Hydrogen in a hard sphere with a field gradient and a rhombic field

In atomic units and without spin, H = ½p² − 1/r − 0.4(2z² − x² − y²) + 0.3(x² − y²) in the continuum ball r < 2, with ψ = 0 at its wall. Enclose E, the lowest level with L_z ≡ 0 mod 2, even parity in y and even parity in z. Levels are counted within that sector.

Bounds are rounded outwards (lower ones and floors down, upper ones up). Gaps come from the printed numbers.

Split off U = −0.4(2z² − x² − y²) + 0.3(x² − y²), which is at least −3.2 − 1.2 = −4.4 in the ball. The rest separates, and local energies bound its first levels:
level | orbital (m) | at least | with U = −4.4
1 | 1s | −0.126 | −4.526
2 | 3d (0) | 3.327 | −1.073
3 | 3d (2) | 3.327 | −1.073
4 | 2s | 3.327 | −1.073
5 | 5g (0) | 7.646 | 3.246

Try f = (2 − r)Y(0, 0), where Y(ℓ, m) are normalized spherical harmonics with Condon–Shortley signs, taken real and going as cos mφ.
  (2z² − x² − y²)Y(0, 0) = r²[(2√5/5)Y(2, 0)], and ⟨r²⟩ = 8/7.
  (x² − y²)Y(0, 0) = r²[(2√15/15)Y(2, 2)], and ⟨r²⟩ = 8/7.
With ⟨½p²⟩ = 5/4 and ⟨1/r⟩ = 5/4, E ≤ 1.25 − 1.25 ≤ 0.000, and the variance is 0.9145. Temple's bound E ≥ ⟨H⟩ − variance/(ρ − ⟨H⟩) needs a floor ρ under level 2 but above ⟨H⟩, and −1.073 is too low.

To raise it, replace U by sU − 4.4(1 − s), so that every level rises with s. A floor ρ for one level then stays valid at larger s. There, each negative root of (H − ρ)v = μ(H − ρ)²v in a basis gives a floor ρ + 1/μ for one of the levels below (Lehmann). With 168 polynomials, and each s chosen beforehand from their Ritz values:
s | floor used | new floors, from level 1 | seconds, given the matrices
0.85 | 3.246 for level 5 | −0.827, 2.028, 2.724, 3.167 | 0.01
0.9 | 3.167 for level 4 | −0.613, 2.209, 2.946 | 0.01
1 | 2.946 for level 3 | −0.184, 2.571 | 0.01
With ρ = 2.571 as the floor for level 2, the single function f gives about 0.0000 − 0.9145/2.571, so E ≥ −0.36. Four orthogonal functions, each normalized, do better:
function | row of H | row of H² | coefficient
(2 − r)Y(0, 0) | 0, 0.6614, 0.2138, −0.4938 | 0.9145, 3.6136, 1.1612, −2.0352 | 30
(2 − r)(r − 1)Y(0, 0) | 0.6614, 3.5000, 0.2263, −0.5226 | 3.6136, 20.6040, 2.5260, −4.9786 | −5
r²(2 − r)Y(2, 2) | 0.2138, 0.2263, 4.2155, −0.2015 | 1.1612, 2.5260, 27.4813, −2.1734 | −1
r²(2 − r)Y(2, 0) | −0.4938, −0.5226, −0.2015, 3.2845 | −2.0352, −4.9786, −2.1734, 19.8595 | 1
That mixture has ⟨H⟩ ≈ −137.984/927 ≈ −0.1489, ⟨H²⟩ ≈ 189.0196/927 ≈ 0.2039 and variance 0.182, so −0.216 ≤ E ≤ −0.148.

Lehmann's lower bound is Temple's for the best mixture. Here it and Ritz's upper bound use polynomials in r, x, y and z that vanish at the wall, and Δ ≈ 2.76 is the distance to level 2.
degree | functions | Lehmann from 2.571 | Ritz | gap/Δ | seconds, given the matrices
1 | 1 | −0.36 | 0.01 | 0.13 | 0.003
2 | 2 | −0.217 | −0.120 | 0.035 | 0.004
3 | 5 | −0.189 | −0.176 | 0.0047 | 0.004
4 | 8 | −0.1842 | −0.1829 | 4.7e-4 | 0.003
5 | 14 | −0.18409 | −0.18381 | 1.0e-4 | 0.004
7 | 30 | −0.1839846 | −0.1839795 | 1.8e-6 | 0.004
9 | 55 | −0.18398123 | −0.18398111 | 4.3e-8 | 0.006
The first floor, −1.073, is below E itself.

The best function has ⟨2z² − x² − y²⟩ ≈ 0.283 (f has 0) and ⟨x² − y²⟩ ≈ −0.0410 (f has 0), and its largest weights are 0.98146 on Y(0, 0), 0.01684 on Y(2, 0), 0.00157 on Y(2, 2), 1.1e-4 on Y(4, 0) and 1.9e-5 on Y(4, 2) (uncertified).

Scaling the applied fields:
factor | steps in s | level 2's floor before | after | lower | upper
0.1 | 1 | 2.887 | 3.255 | −0.12555 | −0.12554
0.3 | 1 | 2.007 | 3.108 | −0.12996 | −0.12995
0.7 | 1 | 0.247 | 2.804 | −0.15293 | −0.15292
1 | 3 | −1.073 | 2.571 | −0.18399 | −0.18398
1.3 | 4 | −2.393 | 2.335 | −0.22900 | −0.22898